One electron on the bare nuclei of C₃HF₃ (SMILES C#CC(F)(F)F)

The 7 nuclei of C₃HF₃ are fixed by this idealized Z-matrix, in bohr and degrees:
C1
C2 C1 2.25
C3 C2 2.75 C1 180
F4 C3 2.55 C2 111
F5 C3 2.55 C2 111 F4 −120
F6 C3 2.55 C2 111 F4 120
H7 C1 2 C2 180
One nonrelativistic electron in ℝ³ has H = −½Δ − Σ Zᵢ/rᵢ in atomic units. We enclose the deepest levels of this ion, C₃HF₃⁴⁵⁺.

Bounds are rounded outwards (lower ones down, upper ones up). Percentages come from the printed numbers.

Near a nucleus Z, the other 6 attract by Φ + U₁ + U₂ + …, where the multipole Uₗ has the angular mean square (Mₗrˡ)²/(2l+1), so M₁ is the field. Its 1s level should be near e = −Z²/2 − Φ. Distances are shown rounded, but all sums use them unrounded.
F4, F5 and F6: Φ = 6/6.38 + 6/4.37 + 6/2.55 + 2×9/4.12 + 1/8.26 ≈ 9.154, so e ≈ −49.654. The fields at F4, 0.92 from C3, 0.53 from F5, 0.53 from F6, 0.31 from C2 and 2 more, combine to M₁ = 2.14; M₂ = 0.525 and M₃ = 0.151.

Cutting space into disjoint balls and their exterior, with Neumann conditions, lowers every level. For a nucleus alone in a ball of radius d, the slopes of hydrogen's regular s and p solutions at Zd give floors, in units of Z²: F (d = 1.1) has its first two levels above −0.501×81 and −0.142×81; C (d = 0.7) has no level under −0.522×36; H (d = 0.6) has no level under −2.557. In C3's ball the others attract by at most Σ Z/(distance − 0.7) ≈ 6/4.3 + 6/2.05 + 3×9/1.85 + 1/6.3, which rounds up to 19.1. The exterior's potential is harmonic, so it is lowest on some ball's surface. For each ball, here are that attraction, the floors under its first two levels, and the floor under the potential on its surface.
ball | others | first | second | surface
C1 | 10.8 | −29.6 | – | −19.4
C2 | 14.5 | −33.3 | – | −23.1
C3 | 19.1 | −37.9 | – | −27.7
F4, F5, F6 | 13.3 | −53.9 | −24.9 | −21.5
H7 | 10.4 | −13.0 | – | −12.1
So at most 3 levels lie under ρ = −37.9, set by C3's first level, and the ground energy is at least −53.9, against −1058 for the united atom. The balls tried give no ρ a full hartree above the 1s levels of C, so those aren't enclosed.

With that count, Temple's lower bound lies about σ²/(−37.9 − e) under the energy of a trial function with variance σ². A plain 1s has σ² ≈ M₁²/Z² + 9M₂²/2Z⁴ + 45M₃²/Z⁶. The factor 1 + Σ Uₗ(1/(lZ²) + r/((l+1)Z)), over l ≤ L, cancels those multipoles and gains about 9M₁²/4Z⁴ + 15M₂²/2Z⁶ + 525M₃²/8Z⁸.
F4, F5 and F6: σ² ≈ 2.14²/81 + 0.525²/1458 + 0.151²/11810 ≈ 0.057, and with every remainder bounded it is at most 0.057, costing 0.057/11.8 = 0.0048. Polarizing gains 0.0016 + 3.9×10⁻⁶ + 3.5×10⁻⁸, and leaves σ² ≤ 0.00029, 2.2×10⁻⁵, 1.9×10⁻⁵ for L = 1, 2, 3.

Lehmann's method treats the 3 functions together: if (H−λ)(H−ρ) is negative on the span of m of them, m levels lie between λ and ρ. Terms between sites are bounded by Cauchy–Schwarz. This and Ritz's upper bounds take 0.3 s of interval arithmetic. The table has each level's enclosure without polarization, its widths before rounding as L grows, and the best enclosure.
level | near | L=0 | widths at L=1, 2, 3 | best | width/Φ
1 | F4/F5/F6 | [−49.6586, −49.6536] | 2×10⁻⁵, 2×10⁻⁶, 1×10⁻⁶ | [−49.655267, −49.655265] | 2×10⁻⁵%
2 | F4/F5/F6 | [−49.6586, −49.6536] | 2×10⁻⁵, 2×10⁻⁶, 1×10⁻⁶ | [−49.655267, −49.655265] | 2×10⁻⁵%
3 | F4/F5/F6 | [−49.6586, −49.6536] | 2×10⁻⁵, 2×10⁻⁶, 1×10⁻⁶ | [−49.655267, −49.655265] | 2×10⁻⁵%

F5 and F6, 4.12 apart, have an element of H − e of at most 2×10⁻⁹ between their functions. Levels 2 and 3 aren't resolved, and differ by at most 2.0×10⁻⁶. The balls' −53.9 was 8.5% too low.